# Bounds from the two-particle reduced Hamiltonian: 6 electrons in 5 orbitals of dinitrogen tetroxide with its N2–N4 bond stretched to 2.55 Å

Dinitrogen tetroxide (N₂O₄, SMILES O=[N+]([O-])[N+](=O)[O-], with its heavy atoms numbered from the left), with its N2–N4 bond stretched from 1.71 to 2.55 Å. Bond lengths in Å: N4–O6 1.18. We keep 6 electrons in 5 localized RHF/6-31G orbitals, and freeze the other 40. Filled in the mean field: 1 = σ(N4–O6), 2 = σ(N2–N4), 3 = p(O3). Empty: 4 = σ*(N2–N4), 5 = σ*(N4–O6). Only the repulsion integrals that round to at least 20 millihartree in size are kept, and the mean field of the others is included in h.

H = Σ h_pq E_pq + ½ Σ (pq|rs) (E_pq E_rs − δ_qr E_ps), where E_pq = a†_p↑ a_q↑ + a†_p↓ a_q↓. It is defined by these rounded integrals, in units of 10 millihartree, with h_pq = h_qp and (pq|rs) = (qp|rs) = (rs|pq). Any others are zero.
h11 = −347, h22 = −270, h33 = −224, h44 = −208, h55 = −187, h12 = −26, h13 = −2, h14 = −5, h15 = −17, h23 = −2, h24 = 20, h25 = −8, h34 = −6, h35 = −2, h45 = 6
(11|11) = 87, (11|22) = 43, (11|33) = 17, (11|44) = 37, (11|55) = 79, (22|22) = 56, (22|33) = 28, (22|44) = 42, (22|55) = 42, (33|33) = 70, (33|44) = 32, (33|55) = 17, (44|44) = 39, (44|55) = 37, (55|55) = 78
(12|12) = 3, (14|14) = 2, (15|15) = 20, (23|23) = 2, (24|24) = 13, (25|25) = 2, (34|34) = 6, (45|45) = 2
(11|12) = 7, (11|13) = 3, (11|14) = 7, (11|15) = −2, (11|23) = −3, (11|24) = −12, (11|25) = 4, (11|34) = 6, (22|12) = 2, (22|15) = 9, (22|23) = −2, (22|24) = −9, (22|34) = 6, (33|12) = −2, (33|14) = −3, (33|15) = 2, (33|24) = 7, (33|34) = −13, (33|35) = 2, (44|15) = 3, (44|34) = 3, (55|12) = 6, (55|13) = 3, (55|14) = 6, (55|15) = −4, (55|23) = −3, (55|24) = −12, (55|25) = 3, (55|34) = 6
(12|24) = −4, (12|25) = 2, (14|24) = −2, (15|24) = −5, (15|45) = 3, (23|24) = 4, (24|34) = −2

Proved bounds are rounded outwards, and the gaps between them come from the printed numbers. Means, estimates and other approximate numbers below are rounded one at a time, so a list of them can miss its exact total in the last digit, and one that shows as zero may just be small. The bounds and gains that are used to compare choices come from unrounded coefficients, so a proof with rounded ones can differ from them. Choices that are combined are tuned again together, so their gains do not simply add.

The aim is to bound the lowest energy E of 6 electrons from below, with a proof that diagonalizes only a two-particle matrix.

## A trial state

H is small enough to diagonalize numerically, so we use the ground state and its energy to choose a short trial state, allowing up to nine configurations and 36 determinants in all. For an upper bound, mix these configurations, where |↑↓220⟩ means a†_1↑ a†_2↓ a†_3↑ a†_3↓ a†_4↑ a†_4↓ acting on the vacuum, and so on:
φ1 = |22200⟩
φ2 = |20220⟩
φ3 = |02202⟩
φ4 = |↑↓220⟩ − |↓↑220⟩
φ5 = |22020⟩
φ6 = |2↑↓20⟩ − |2↓↑20⟩
φ7 = |↑↑2↓↓⟩ − |↑↓2↑↓⟩ − |↓↑2↓↑⟩ + |↓↓2↑↑⟩
φ8 = |00222⟩
The determinant |22200⟩ has the energy −2·347 − 2·270 − 2·224 + 87 + 56 + 70 + 4·43 + 4·17 + 4·28 − 2·3 − 2·2 = −1127. By the Slater–Condon rules, the lower triangle of ⟨φi|H + 1127|φj⟩ is
φ1: 0
φ2: 13, 93
φ3: 20, 0, 309
φ4: 4, −42, 0, 296
φ5: 6, 2, 0, 0, 111
φ6: 4, −12, 0, −2, −16, 138
φ7: −20, −20, −20, −12, 0, 0, 902
φ8: 0, 20, 13, 0, 0, 0, −20, 404
Take ψ = 100 φ1 − 15 φ2 − 6 φ3 − 3 φ4 − 6 φ5 − 5 φ6 + 2 φ7 + φ8. Then ⟨ψ|H + 1127|ψ⟩ = −43681 and ⟨ψ|ψ⟩ = 10382, so E ≤ −1127 − 43681/10382 ≤ −1131.20.

## Putting every pair in the lowest pair state

Each of N particles belongs to N − 1 pairs, so H is the sum over all pairs of M/(N − 1), where M = h(1) + h(2) + (N − 1) v(1, 2) is Coleman's reduced Hamiltonian for two particles, and v is the repulsion. If M's lowest eigenvalue is m, then M − m is a sum of projectors on pair states, each of which contributes the square of an operator that removes a pair. There are N(N − 1)/2 pairs, so E ≥ N m/2.

Write s12 for the singlet pair state of orbitals 1 and 2, t12 for their triplets, and so on. The diagonal of M is 2 h_pp + (N − 1)(pp|pp) for s_pp, and h_pp + h_qq + (N − 1)((pp|qq) ± (pq|pq)) for s_pq and t_pq. All eigenvalues below include the off-diagonal elements too, and were bounded in exact arithmetic.

With N = 6 electrons, the diagonal is
s11 −259, s12 −387, s13 −486, s14 −360, s15 −39, s22 −260, s23 −344, s24 −203, s25 −237, s33 −98, s34 −242, s35 −326, s44 −221, s45 −200, s55 16
t12 −417, t13 −486, t14 −380, t15 −239, t23 −364, t24 −333, t25 −257, t34 −302, t35 −326, t45 −220
Its lowest singlet and triplet eigenvalues are at least −501.76 and −501.97, so E ≥ −3·501.97 = −1505.91.

The same can be done with the 4 holes. The completely filled state has the energy −746. Holes repel each other as electrons do, and their one-particle matrix is minus the Fock matrix of that state, h′_pq = −h_pq − Σ_r (2 (pq|rr) − (pr|rq)):
h′11 = −67, h′22 = −76, h′33 = −26, h′44 = −104, h′55 = −217, h′12 = 7, h′13 = −7, h′14 = −9, h′15 = −3, h′23 = 14, h′24 = 23, h′25 = −3, h′34 = −16, h′45 = −6

With N = 4 holes, the diagonal is
s11 127, s12 −5, s13 −42, s14 −54, s15 13, s22 16, s23 −12, s24 −15, s25 −161, s33 158, s34 −16, s35 −192, s44 −91, s45 −204, s55 −200
t12 −23, t13 −42, t14 −66, t15 −107, t23 −24, t24 −93, t25 −173, t34 −52, t35 −192, t45 −216
Its lowest singlet and triplet eigenvalues are at least −218.52 and −220.82, so E ≥ −746 − 2·220.82 = −1187.64.

Holes do better, so go on with holes. The bound is still about 56.4 below the upper bound.

## Limits on how the pairs can be distributed

From now on let s12 and t12 also stand for the mean numbers of hole pairs in those states, and n1 for the mean number of holes in orbital 1. Counting pairs gives 3 n1 = 2 s11 + Σ_q (s1q + t1q), over q ≠ 1. The bound lets all 6 pairs sit in one state, which fermions can't do. None of these quantities can be negative:
- 3 − Σ s, summed over all singlet states, which is half the excess of the total spin squared over its least value.
- 1 − n_p + s_pp, 2 − n_p − n_q + 2 s_pq and 6 − 3 n_p − 3 n_q + 2 t_pq, from squaring the operators that add a pair of holes (the D condition).
- n_p − 2 s_pp, n_p + s_pq − t_pq and 3 n_p − 3 s_pq − t_pq, from squaring the operators that flip a spin in p, or move a particle from p to q without or with a spin matrix (the G condition).
Subtracting any positive multiples of them from H only lowers it, and changes only the diagonal of M and a constant. Subtracting x s_pq or x t_pq lowers that element by 3x, and subtracting x n_p lowers each element by x for each of its particles in p.

Optimizing all 71 quantities together shows that they could raise the bound to about −1153.67 (computed, not proved), and we look for a short proof that comes close to that. We add a few quantities at a time, and stop when the rest would close little of the gap to the upper bound.

## Round 1

The bound so far would be reached by about these numbers of pairs, after sharing out any under 0.1 among the rest:
t25 = 0.48, t45 = 5.52
They imply n ≈ (0.00, 0.16, 0.00, 1.84, 2.00), against (0.01, 0.05, 0.01, 1.93, 1.99) in ψ. By itself a quantity can help only if it is negative for these numbers, and it can be used most heavily if it is nearly zero in ψ. Each table has a selection of the quantities not yet subtracted. Of those that are clearly negative, it has up to seven that are most negative compared with their effect on M, and any with Σ s. Of those that are clearly positive, it has the one that is smallest in ψ. The last column is what each quantity would add alone, with the best multiples (computed, not proved).

| quantity | for these numbers | in ψ | gain |
| --- | --- | --- | --- |
| 3 − Σ s | 3.00 | 0.00 | 0.0 |
| 1 − n4 + s44 | −0.84 | 0.03 | 2.6 |
| 1 − n5 + s55 | −1.00 | 0.00 | 1.5 |
| 2 − n2 − n5 + 2 s25 | −0.16 | 0.01 | 1.0 |
| n2 + s25 − t25 | −0.32 | 0.00 | 1.7 |
| 2 − n4 − n5 + 2 s45 | −1.84 | 0.00 | 1.9 |
| n4 + s45 − t45 | −3.68 | 0.01 | 2.8 |
| n5 + s45 − t45 | −3.52 | 0.06 | 1.9 |

Optimizing these together, and leaving out those that add little, leads us to subtract
4.4(3 − Σ s) + 14.6(1 − n4 + s44) + 4.9(2 − n2 − n5 + 2 s25) + 3.6(n4 + s45 − t45)

This leaves the constant 37.6 to pay, and the diagonal of M becomes
s11 140.2, s12 13.1, s13 −28.8, s14 −29.8, s15 31.1, s22 39, s23 6.1, s24 14.1, s25 −167.4, s33 171.2, s34 8.2, s35 −173.9, s44 −99.6, s45 −185.7, s55 −177
t12 −18.1, t13 −42, t14 −55, t15 −102.1, t23 −19.1, t24 −77.1, t25 −163.2, t34 −41, t35 −187.1, t45 −189.3
Its lowest singlet and triplet eigenvalues are at least −197.43 and −197.41, so E ≥ −746 − 2·197.43 − 37.6 = −1178.46.

## Round 2

The bound so far would be reached by about these numbers of pairs, after sharing out any under 0.1 among the rest:
s25 = 0.41, s45 = 1.02, s55 = 1.52, t25 = 0.59, t35 = 0.4, t45 = 2.06
They imply n ≈ (0.00, 0.33, 0.13, 1.03, 2.51).

| quantity | for these numbers | in ψ | gain |
| --- | --- | --- | --- |
| n5 − 2 s55 | −0.53 | 0.00 | 1.3 |
| 6 − 3 n1 − 3 n5 + 2 t15 | −1.52 | 0.00 | 7.8 |
| 6 − 3 n2 − 3 n5 + 2 t25 | −1.34 | 0.02 | 3.6 |
| n2 + s25 − t25 | 0.15 | 0.00 | 0.0 |
| 3 n2 − 3 s25 − t25 | −0.82 | 0.00 | 14.2 |
| 2 − n3 − n5 + 2 s35 | −0.64 | 0.01 | 1.1 |
| 6 − 3 n3 − 3 n5 + 2 t35 | −1.12 | 0.03 | 2.9 |
| 3 n4 − 3 s45 − t45 | −2.04 | 0.02 | 17.4 |

Optimizing these together with the ones subtracted earlier, and leaving out those that add little, leads us to subtract, in all,
5.2(6 − 3 n1 − 3 n5 + 2 t15) + 7.5(n2 + s25 − t25) + 4.7(3 n2 − 3 s25 − t25) + 8.8(n4 + s45 − t45) + 8.4(3 n4 − 3 s45 − t45)

This leaves the constant 31.2 to pay, and the diagonal of M becomes
s11 158.2, s12 −11, s13 −26.4, s14 −72.4, s15 44.2, s22 −27.2, s23 −33.6, s24 −70.6, s25 −147.2, s33 158, s34 −50, s35 −176.4, s44 −159, s45 −173.2, s55 −168.8
t12 −29, t13 −26.4, t14 −84.4, t15 −107, t23 −45.6, t24 −148.6, t25 −142.4, t34 −86, t35 −176.4, t45 −182.8
Its lowest singlet and triplet eigenvalues are at least −188.64 and −188.64, so E ≥ −746 − 2·188.64 − 31.2 = −1154.48.

## Where the slack is

As we saw, all the quantities together give about −1153.67. They only change the diagonal of M. The full D, Q and G conditions, whose squares also mix different orbitals, would give about −1131.44 with the same limit on the spin (both computed, not proved).

The lower bound is at most 23.28 below the upper bound. Evaluating each nonnegative part in ψ shows where that slack lies.

| part | slack |
| --- | --- |
| 5.2(6 − 3 n1 − 3 n5 + 2 t15) | 0.00 |
| 7.5(n2 + s25 − t25) | 0.01 |
| 4.7(3 n2 − 3 s25 − t25) | 0.01 |
| 8.8(n4 + s45 − t45) | 0.07 |
| 8.4(3 n4 − 3 s45 − t45) | 0.19 |
| the pairs above the lowest eigenvalue of M | 22.99 |
| rounding of the total and of the rows above | 0.01 |

## Result

So −1154.48 ≤ E ≤ −1131.20 is proved for this Hamiltonian. The window is 23.28 wide (about 233 millihartree). Diagonalizing in floating point gives E ≈ −1131.39, which isn't part of the proof.

# The same method for 6 electrons in 5 orbitals of dinitrogen tetroxide with its N2–N4 bond stretched to 3.55 Å

Dinitrogen tetroxide (N₂O₄, SMILES O=[N+]([O-])[N+](=O)[O-], with its heavy atoms numbered from the left), with its N2–N4 bond stretched from 1.71 to 3.55 Å. Bond lengths in Å: O1–N2, N2–O3, N4–O5, N4–O6 1.18. We keep 6 electrons in 5 localized RHF/6-31G orbitals, and freeze the other 40. Filled in the mean field: 1 = σ(N4–O6), 2 = σ(N2–N4), 3 = p(O3). Empty: 4 = p(O1) − sp(N2) + p(O3) + sp(N4) + p(O5) + p(O6), 5 = σ*(N4–O6). Only the repulsion integrals that round to at least 20 millihartree in size are kept, and the mean field of the others is included in h.

H = Σ h_pq E_pq + ½ Σ (pq|rs) (E_pq E_rs − δ_qr E_ps), where E_pq = a†_p↑ a_q↑ + a†_p↓ a_q↓. It is defined by these rounded integrals, in units of 10 millihartree, with h_pq = h_qp and (pq|rs) = (qp|rs) = (rs|pq). Any others are zero.
h11 = −334, h22 = −263, h33 = −209, h44 = −193, h55 = −181, h12 = −34, h13 = −1, h14 = 5, h15 = −14, h23 = −2, h24 = −22, h25 = −10, h34 = 4, h45 = −5
(11|11) = 83, (11|22) = 44, (11|33) = 15, (11|44) = 34, (11|55) = 77, (22|22) = 56, (22|33) = 23, (22|44) = 37, (22|55) = 44, (33|33) = 68, (33|44) = 30, (33|55) = 13, (44|44) = 35, (44|55) = 34, (55|55) = 78
(12|12) = 4, (14|14) = 3, (15|15) = 19, (23|23) = 2, (24|24) = 13, (25|25) = 2, (34|34) = 6, (45|45) = 2
(11|12) = 10, (11|13) = 4, (11|14) = −8, (11|15) = −2, (11|23) = −2, (11|24) = 11, (11|25) = 4, (11|34) = −5, (22|12) = 3, (22|15) = 9, (22|23) = −3, (22|24) = 14, (22|25) = 2, (22|34) = −5, (33|12) = −3, (33|13) = −2, (33|14) = 4, (33|24) = −8, (33|34) = 13, (44|15) = 2, (44|34) = −2, (55|12) = 9, (55|13) = 4, (55|14) = −8, (55|15) = −4, (55|23) = −3, (55|24) = 13, (55|25) = 3, (55|34) = −6
(12|14) = −2, (12|24) = 4, (12|25) = 2, (13|24) = 2, (14|24) = −3, (15|24) = 5, (15|25) = 2, (15|35) = 2, (15|45) = −3, (23|24) = −4, (24|34) = −2

The aim is to bound the lowest energy E of 6 electrons from below, with a proof that diagonalizes only a two-particle matrix.

## A trial state

H is small enough to diagonalize numerically, so we use the ground state and its energy to choose a short trial state, allowing up to nine configurations and 36 determinants in all. For an upper bound, mix these configurations, where |↑↓220⟩ means a†_1↑ a†_2↓ a†_3↑ a†_3↓ a†_4↑ a†_4↓ acting on the vacuum, and so on:
φ1 = |22200⟩
φ2 = |20220⟩
φ3 = |02202⟩
φ4 = |↑↓220⟩ − |↓↑220⟩
φ5 = |22020⟩
φ6 = |2↑↓20⟩ − |2↓↑20⟩
φ7 = |↑↑2↓↓⟩ − |↑↓2↑↓⟩ − |↓↑2↓↑⟩ + |↓↓2↑↑⟩
φ8 = |2↑2↓0⟩ − |2↓2↑0⟩
φ9 = |02220⟩
The determinant |22200⟩ has the energy −2·334 − 2·263 − 2·209 + 83 + 56 + 68 + 4·44 + 4·15 + 4·23 − 2·4 − 2·2 = −1089. By the Slater–Condon rules, the lower triangle of ⟨φi|H + 1089|φj⟩ is
φ1: 0
φ2: 13, 101
φ3: 19, 0, 297
φ4: 6, −54, 0, 294
φ5: 6, 2, 0, 0, 103
φ6: 4, −8, 0, −2, −14, 130
φ7: 20, 20, 20, 10, 0, 0, 874
φ8: 0, −28, 0, 6, 0, −16, −24, 110
φ9: 3, 4, 2, −68, 0, 0, 0, 4, 236
Take ψ = 50 φ1 − 8 φ2 − 3 φ3 − 3 φ4 − 3 φ5 − 2 φ6 − φ7 − 2 φ8 − φ9. Then ⟨ψ|H + 1089|ψ⟩ = −11828 and ⟨ψ|ψ⟩ = 2621, so E ≤ −1089 − 11828/2621 ≤ −1093.51.

## Putting every pair in the lowest pair state

All eigenvalues below include the off-diagonal elements too, and were bounded in exact arithmetic.

With N = 6 electrons, the diagonal is
s11 −253, s12 −357, s13 −468, s14 −342, s15 −35, s22 −246, s23 −347, s24 −206, s25 −214, s33 −78, s34 −222, s35 −325, s44 −211, s45 −194, s55 28
t12 −397, t13 −468, t14 −372, t15 −225, t23 −367, t24 −336, t25 −234, t34 −282, t35 −325, t45 −214
Its lowest singlet and triplet eigenvalues are at least −493.5 and −494.2, so E ≥ −3·494.2 = −1482.6.

The same can be done with the 4 holes. The completely filled state has the energy −738. Holes repel each other as electrons do, and their one-particle matrix is minus the Fock matrix of that state, h′_pq = −h_pq − Σ_r (2 (pq|rr) − (pr|rq)):
h′11 = −63, h′22 = −68, h′33 = −13, h′44 = −88, h′55 = −210, h′12 = 8, h′13 = −7, h′14 = 12, h′23 = 13, h′24 = −26, h′25 = −3, h′34 = 13, h′45 = 5

With N = 4 holes, the diagonal is
s11 123, s12 13, s13 −31, s14 −40, s15 15, s22 32, s23 −6, s24 −6, s25 −140, s33 178, s34 7, s35 −184, s44 −71, s45 −190, s55 −186
t12 −11, t13 −31, t14 −58, t15 −99, t23 −18, t24 −84, t25 −152, t34 −29, t35 −184, t45 −202
Its lowest singlet and triplet eigenvalues are at least −202.81 and −208.02, so E ≥ −738 − 2·208.02 = −1154.04.

Holes do better, so go on with holes. The bound is still about 60.5 below the upper bound.

## Limits on how the pairs can be distributed

From now on let s12 and t12 also stand for the mean numbers of hole pairs in those states, and n1 for the mean number of holes in orbital 1. Counting pairs gives 3 n1 = 2 s11 + Σ_q (s1q + t1q), over q ≠ 1. None of these quantities can be negative:
- 3 − Σ s, summed over all singlet states, which is half the excess of the total spin squared over its least value.
- 1 − n_p + s_pp, 2 − n_p − n_q + 2 s_pq and 6 − 3 n_p − 3 n_q + 2 t_pq, from squaring the operators that add a pair of holes (the D condition).
- n_p − 2 s_pp, n_p + s_pq − t_pq and 3 n_p − 3 s_pq − t_pq, from squaring the operators that flip a spin in p, or move a particle from p to q without or with a spin matrix (the G condition).
Subtracting x s_pq or x t_pq lowers that element by 3x, and subtracting x n_p lowers each element by x for each of its particles in p.

Optimizing all 71 quantities together shows that they could raise the bound to about −1119.07 (computed, not proved), and we look for a short proof that comes close to that.

## Round 1

The bound so far would be reached by about these numbers of pairs, after sharing out any under 0.1 among the rest:
t25 = 0.43, t35 = 0.36, t45 = 5.21
They imply n ≈ (0.00, 0.14, 0.12, 1.74, 2.00), against (0.02, 0.06, 0.01, 1.92, 1.99) in ψ. The last column is what each quantity would add alone, with the best multiples (computed, not proved).

| quantity | for these numbers | in ψ | gain |
| --- | --- | --- | --- |
| 3 − Σ s | 3.00 | 0.00 | 0.0 |
| 1 − n4 + s44 | −0.74 | 0.04 | 4.8 |
| 1 − n5 + s55 | −1.00 | 0.00 | 3.2 |
| n2 + s25 − t25 | −0.29 | 0.00 | 1.7 |
| n3 + s35 − t35 | −0.24 | 0.00 | 0.9 |
| 2 − n4 − n5 + 2 s45 | −1.74 | 0.00 | 2.5 |
| n4 + s45 − t45 | −3.47 | 0.01 | 4.7 |
| n5 + s45 − t45 | −3.21 | 0.08 | 3.8 |

Optimizing these together, and leaving out those that add little, leads us to subtract
4(3 − Σ s) + 13.2(1 − n4 + s44) + 4.9(n2 + s25 − t25) + 2.6(n3 + s35 − t35) + 3.2(n4 + s45 − t45)

This leaves the constant 25.2 to pay, and the diagonal of M becomes
s11 135, s12 20.1, s13 −21.6, s14 −18, s15 27, s22 34.2, s23 −1.5, s24 11.1, s25 −147.6, s33 184.8, s34 26.4, s35 −182.4, s44 −78.6, s45 −177.6, s55 −174
t12 −15.9, t13 −33.6, t14 −48, t15 −99, t23 −25.5, t24 −78.9, t25 −142.2, t34 −21.6, t35 −178.8, t45 −182.4
Its lowest singlet and triplet eigenvalues are at least −191.21 and −191.19, so E ≥ −738 − 2·191.21 − 25.2 = −1145.62.

## Round 2

The bound so far would be reached by about these numbers of pairs, after sharing out any under 0.1 among the rest:
s25 = 0.16, s35 = 0.33, s45 = 1.02, s55 = 1.48, t25 = 0.32, t35 = 0.65, t45 = 2.04
They imply n ≈ (0.00, 0.16, 0.33, 1.02, 2.49).

| quantity | for these numbers | in ψ | gain |
| --- | --- | --- | --- |
| n5 − 2 s55 | −0.47 | 0.00 | 0.8 |
| 2 − n1 − n5 + 2 s15 | −0.49 | 0.00 | 4.4 |
| 6 − 3 n1 − 3 n5 + 2 t15 | −1.48 | 0.00 | 4.7 |
| 6 − 3 n2 − 3 n5 + 2 t25 | −1.32 | 0.02 | 3.8 |
| 6 − 3 n3 − 3 n5 + 2 t35 | −1.16 | 0.03 | 2.7 |
| 3 n3 − 3 s35 − t35 | −0.66 | 0.00 | 4.5 |
| 2 − n4 − n5 + 2 s45 | 0.53 | 0.00 | 0.0 |
| 3 n4 − 3 s45 − t45 | −2.04 | 0.02 | 18.6 |

Optimizing these together with the ones subtracted earlier, and leaving out those that add little, leads us to subtract, in all,
4.7(6 − 3 n1 − 3 n5 + 2 t15) + 17.8(n3 + s35 − t35) + 14.8(3 n3 − 3 s35 − t35) + 9.5(n4 + s45 − t45) + 8.3(3 n4 − 3 s45 − t45)

This leaves the constant 28.2 to pay, and the diagonal of M becomes
s11 151.2, s12 27.1, s13 −79.1, s14 −60.3, s15 43.2, s22 32, s23 −68.2, s24 −40.4, s25 −125.9, s33 53.6, s34 −89.6, s35 −152.3, s44 −139.8, s45 −164.1, s55 −157.8
t12 3.1, t13 −79.1, t14 −78.3, t15 −99, t23 −80.2, t24 −118.4, t25 −137.9, t34 −125.6, t35 −134.3, t45 −168.9
Its lowest singlet and triplet eigenvalues are at least −177.36 and −177.35, so E ≥ −738 − 2·177.36 − 28.2 = −1120.92.

## Where the slack is

As we saw, all the quantities together give about −1119.07. They only change the diagonal of M. The full D, Q and G conditions, whose squares also mix different orbitals, would give about −1093.95 with the same limit on the spin (both computed, not proved).

The lower bound is at most 27.41 below the upper bound.

| part | slack |
| --- | --- |
| 4.7(6 − 3 n1 − 3 n5 + 2 t15) | 0.00 |
| 17.8(n3 + s35 − t35) | 0.00 |
| 14.8(3 n3 − 3 s35 − t35) | 0.00 |
| 9.5(n4 + s45 − t45) | 0.07 |
| 8.3(3 n4 − 3 s45 − t45) | 0.19 |
| the pairs above the lowest eigenvalue of M | 27.14 |
| rounding of the total and of the rows above | 0.01 |

## Result

So −1120.92 ≤ E ≤ −1093.51 is proved for this Hamiltonian. The window is 27.41 wide (about 274 millihartree). Diagonalizing in floating point gives E ≈ −1093.87, which isn't part of the proof.

# The same method for 8 electrons in 6 orbitals of CF⁻ at 4.00 Å

CF⁻, with its nuclei 4.00 Å apart along z. We keep 8 electrons in 6 localized ROHF/cc-pVDZ orbitals of the triplet, and freeze the other 8. Filled in the mean field: 1 = pz(F), 2 = s(C), 3 = px(F). Half filled: 4 = px(C), 5 = py(C). Empty: 6 = pz(C).

H = Σ h_pq E_pq + ½ Σ (pq|rs) (E_pq E_rs − δ_qr E_ps), where E_pq = a†_p↑ a_q↑ + a†_p↓ a_q↓. It is defined by these rounded integrals, in units of 10 millihartree, with h_pq = h_qp and (pq|rs) = (qp|rs) = (rs|pq). Any others are zero.
h11 = −296, h22 = −267, h33 = −296, h44 = −231, h55 = −231, h66 = −236, h16 = −3, h26 = −6
(11|11) = 85, (11|22) = 13, (11|33) = 77, (11|44) = 13, (11|55) = 13, (11|66) = 14, (22|22) = 57, (22|33) = 13, (22|44) = 55, (22|55) = 55, (22|66) = 57, (33|33) = 85, (33|44) = 13, (33|55) = 13, (33|66) = 14, (44|44) = 58, (44|55) = 52, (44|66) = 53, (55|55) = 58, (55|66) = 53, (66|66) = 61
(13|13) = 4, (24|24) = 12, (25|25) = 12, (26|26) = 12, (45|45) = 3, (46|46) = 3, (56|56) = 3
(11|16) = 3, (11|26) = 2, (22|16) = −1, (33|16) = 3, (33|26) = 2, (44|16) = −1, (55|16) = −1, (66|16) = −1, (66|26) = 1

The aim is to bound the lowest energy E of 8 electrons from below, with a proof that diagonalizes only a two-particle matrix.

## A trial state

H is small enough to diagonalize numerically, so we use the ground state and its energy to choose a short trial state, allowing up to nine configurations and 36 determinants in all. For an upper bound, mix these configurations, where |222↑↑0⟩ means a†_1↑ a†_1↓ a†_2↑ a†_2↓ a†_3↑ a†_3↓ a†_4↑ a†_5↑ acting on the vacuum, and so on:
φ1 = |222↑↑0⟩
φ2 = |202↑↑2⟩
φ3 = |↑22↑↑↓⟩ − |↓22↑↑↑⟩
The determinant |222↑↑0⟩ has the energy −2·296 − 2·267 − 2·296 − 231 − 231 + 85 + 57 + 85 + 4·13 + 4·77 + 2·13 + 2·13 + 4·13 + 2·55 + 2·55 + 2·13 + 2·13 + 52 − 2·4 − 12 − 12 − 3 = −1200. By the Slater–Condon rules, the lower triangle of ⟨φi|H + 1200|φj⟩ is
φ1: 0
φ2: 12, 84
φ3: 4, 0, 40
Take ψ = 20 φ1 − 3 φ2 − 2 φ3. Then ⟨ψ|H + 1200|ψ⟩ = −844 and ⟨ψ|ψ⟩ = 417, so E ≤ −1200 − 844/417 ≤ −1202.02.

## Putting every pair in the lowest pair state

All eigenvalues below include the off-diagonal elements too, and were bounded in exact arithmetic.

With N = 8 electrons, the diagonal is
s11 3, s12 −472, s13 −25, s14 −436, s15 −436, s16 −434, s22 −135, s23 −472, s24 −29, s25 −29, s26 −20, s33 3, s34 −436, s35 −436, s36 −434, s44 −56, s45 −77, s46 −75, s55 −56, s56 −75, s66 −45
t12 −472, t13 −81, t14 −436, t15 −436, t16 −434, t23 −472, t24 −197, t25 −197, t26 −188, t34 −436, t35 −436, t36 −434, t45 −119, t46 −117, t56 −117
Its lowest singlet and triplet eigenvalues are at least −473.91 and −473.96, so E ≥ −4·473.96 = −1895.84.

The same can be done with the 4 holes. The completely filled state has the energy −776. Holes repel each other as electrons do, and their one-particle matrix is minus the Fock matrix of that state, h′_pq = −h_pq − Σ_r (2 (pq|rr) − (pr|rq)):
h′11 = −45, h′22 = −140, h′33 = −45, h′44 = −181, h′55 = −181, h′66 = −189, h′16 = 1, h′26 = −3

With N = 4 holes, the diagonal is
s11 165, s12 −146, s13 153, s14 −187, s15 −187, s16 −192, s22 −109, s23 −146, s24 −120, s25 −120, s26 −122, s33 165, s34 −187, s35 −187, s36 −192, s44 −188, s45 −197, s46 −202, s55 −188, s56 −202, s66 −195
t12 −146, t13 129, t14 −187, t15 −187, t16 −192, t23 −146, t24 −192, t25 −192, t26 −194, t34 −187, t35 −187, t36 −192, t45 −215, t46 −220, t56 −220
Its lowest singlet and triplet eigenvalues are at least −211.68 and −220.44, so E ≥ −776 − 2·220.44 = −1216.88.

Holes do better, so go on with holes. The bound is still about 14.9 below the upper bound.

## Limits on how the pairs can be distributed

From now on let s12 and t12 also stand for the mean numbers of hole pairs in those states, and n1 for the mean number of holes in orbital 1. Counting pairs gives 3 n1 = 2 s11 + Σ_q (s1q + t1q), over q ≠ 1. None of these quantities can be negative:
- 3 − Σ s, summed over all singlet states, which is half the excess of the total spin squared over its least value.
- 1 − n_p + s_pp, 2 − n_p − n_q + 2 s_pq and 6 − 3 n_p − 3 n_q + 2 t_pq, from squaring the operators that add a pair of holes (the D condition).
- n_p − 2 s_pp, n_p + s_pq − t_pq and 3 n_p − 3 s_pq − t_pq, from squaring the operators that flip a spin in p, or move a particle from p to q without or with a spin matrix (the G condition).
Subtracting x s_pq or x t_pq lowers that element by 3x, and subtracting x n_p lowers each element by x for each of its particles in p.

Optimizing all 103 quantities together shows that they could raise the bound to about −1204.67 (computed, not proved), and we look for a short proof that comes close to that.

## Round 1

The bound so far would be reached by about these numbers of pairs, after sharing out any under 0.1 among the rest:
t46 = 3, t56 = 3
They imply n ≈ (0.00, 0.00, 0.00, 1.00, 1.00, 2.00), against (0.02, 0.04, 0.00, 1.00, 1.00, 1.94) in ψ. The last column is what each quantity would add alone, with the best multiples (computed, not proved).

| quantity | for these numbers | in ψ | gain |
| --- | --- | --- | --- |
| 1 − n6 + s66 | −1.00 | 0.02 | 5.3 |
| n4 + s45 − t45 | 1.00 | 0.00 | 0.0 |
| 2 − n4 − n6 + 2 s46 | −1.00 | 0.03 | 0.0 |
| n4 + s46 − t46 | −2.00 | 0.03 | 0.0 |
| n6 + s46 − t46 | −1.00 | 0.97 | 0.0 |
| 2 − n5 − n6 + 2 s56 | −1.00 | 0.03 | 0.0 |
| n5 + s56 − t56 | −2.00 | 0.03 | 0.0 |
| n6 + s56 − t56 | −1.00 | 0.97 | 0.0 |

Optimizing these together, and leaving out those that add little, leads us to subtract
3.8(1 − n6 + s66) + 1.3(n4 + s45 − t45) + 1.6(2 − n4 − n6 + 2 s46) + 1.4(n4 + s46 − t46) + 3(2 − n5 − n6 + 2 s56)

This leaves the constant 13 to pay, and the diagonal of M becomes
s11 165, s12 −146, s13 153, s14 −188.1, s15 −184, s16 −183.6, s22 −109, s23 −146, s24 −121.1, s25 −117, s26 −113.6, s33 165, s34 −188.1, s35 −184, s36 −183.6, s44 −190.2, s45 −199, s46 −208.5, s55 −182, s56 −208.6, s66 −189.6
t12 −146, t13 129, t14 −188.1, t15 −184, t16 −183.6, t23 −146, t24 −193.1, t25 −189, t26 −185.6, t34 −188.1, t35 −184, t36 −183.6, t45 −209.2, t46 −208.5, t56 −208.6
Its lowest singlet and triplet eigenvalues are at least −209.19 and −209.25, so E ≥ −776 − 2·209.25 − 13 = −1207.5.

## Round 2

The bound so far would be reached by about these numbers of pairs, after sharing out any under 0.1 among the rest:
s22 = 0.26, s44 = 0.33, s46 = 0.5, s66 = 0.29, t45 = 1.76, t46 = 2.25, t56 = 0.61
They imply n ≈ (0.00, 0.17, 0.00, 1.72, 0.79, 1.31).

| quantity | for these numbers | in ψ | gain |
| --- | --- | --- | --- |
| n2 − 2 s22 | −0.35 | 0.00 | 0.8 |
| 1 − n4 + s44 | −0.39 | 0.00 | 0.1 |
| 1 − n5 + s55 | 0.21 | 0.00 | 0.0 |
| 2 − n4 − n5 + 2 s45 | −0.51 | 0.00 | 0.5 |
| n5 + s45 − t45 | −0.97 | 0.00 | 0.2 |
| n6 + s46 − t46 | −0.44 | 0.97 | 0.1 |

Optimizing these together with the ones subtracted earlier, and leaving out those that add little, leads us to subtract, in all,
7.7(n2 − 2 s22) + (1 − n4 + s44) + (1 − n5 + s55) + 7.2(1 − n6 + s66) + 2.9(2 − n4 − n5 + 2 s45) + 3.2(2 − n4 − n6 + 2 s46) + 3.2(2 − n5 − n6 + 2 s56)

This leaves the constant 27.8 to pay, and the diagonal of M becomes
s11 165, s12 −153.7, s13 153, s14 −179.9, s15 −179.9, s16 −178.4, s22 −78.2, s23 −153.7, s24 −120.6, s25 −120.6, s26 −116.1, s33 165, s34 −179.9, s35 −179.9, s36 −178.4, s44 −176.8, s45 −200.2, s46 −200.5, s55 −176.8, s56 −200.5, s66 −189.4
t12 −153.7, t13 129, t14 −179.9, t15 −179.9, t16 −178.4, t23 −153.7, t24 −192.6, t25 −192.6, t26 −188.1, t34 −179.9, t35 −179.9, t36 −178.4, t45 −200.8, t46 −199.3, t56 −199.3
Its lowest singlet and triplet eigenvalues are at least −200.81 and −200.8, so E ≥ −776 − 2·200.81 − 27.8 = −1205.42.

## Round 3

This round allows every quantity subtracted earlier, including any since left out. With those, the best bound would be reached by about these numbers of pairs, after sharing out any under 0.1 among the rest:
s22 = 0.1, s46 = 0.39, s56 = 0.38, s66 = 0.76, t24 = 0.29, t25 = 0.13, t45 = 0.93, t46 = 1.43, t56 = 1.59
They imply n ≈ (0.00, 0.21, 0.00, 1.01, 1.01, 1.77).

| quantity | for these numbers | in ψ | gain |
| --- | --- | --- | --- |
| n2 + s24 − t24 | −0.08 | 0.02 | 0.2 |
| n5 + s45 − t45 | 0.08 | 0.00 | 0.0 |
| n5 + s56 − t56 | −0.20 | 0.03 | 0.4 |

Optimizing these together with the ones subtracted earlier, and leaving out those that add little, leads us to subtract, in all,
9.8(n2 − 2 s22) + 4.5(1 − n4 + s44) + 4.5(1 − n5 + s55) + 1.2(1 − n6 + s66) + 2.9(2 − n4 − n5 + 2 s45) + 3.1(n4 + s46 − t46) + 3.1(n5 + s56 − t56)

This leaves the constant 16 to pay, and the diagonal of M becomes
s11 165, s12 −155.8, s13 153, s14 −182.7, s15 −182.7, s16 −190.8, s22 −69.8, s23 −155.8, s24 −125.5, s25 −125.5, s26 −130.6, s33 165, s34 −182.7, s35 −182.7, s36 −190.8, s44 −192.9, s45 −205.8, s46 −205.8, s55 −192.9, s56 −205.8, s66 −196.2
t12 −155.8, t13 129, t14 −182.7, t15 −182.7, t16 −190.8, t23 −155.8, t24 −197.5, t25 −197.5, t26 −202.6, t34 −182.7, t35 −182.7, t36 −190.8, t45 −206.4, t46 −205.2, t56 −205.2
Its lowest singlet and triplet eigenvalues are at least −206.39 and −206.4, so E ≥ −776 − 2·206.4 − 16 = −1204.8.

## Where the slack is

As we saw, all the quantities together give about −1204.67. They only change the diagonal of M. The full D, Q and G conditions, whose squares also mix different orbitals, would give about −1202.94 with the same limit on the spin (both computed, not proved).

The lower bound is at most 2.78 below the upper bound.

| part | slack |
| --- | --- |
| 9.8(n2 − 2 s22) | 0.00 |
| 4.5(1 − n4 + s44) | 0.00 |
| 4.5(1 − n5 + s55) | 0.00 |
| 1.2(1 − n6 + s66) | 0.03 |
| 2.9(2 − n4 − n5 + 2 s45) | 0.00 |
| 3.1(n4 + s46 − t46) | 0.10 |
| 3.1(n5 + s56 − t56) | 0.10 |
| the pairs above the lowest eigenvalue of M | 2.56 |
| rounding of the total and of the rows above | −0.01 |

## Result

So −1204.80 ≤ E ≤ −1202.02 is proved for this Hamiltonian. The window is 2.78 wide (about 28 millihartree). Diagonalizing in floating point gives E ≈ −1202.15, which isn't part of the proof.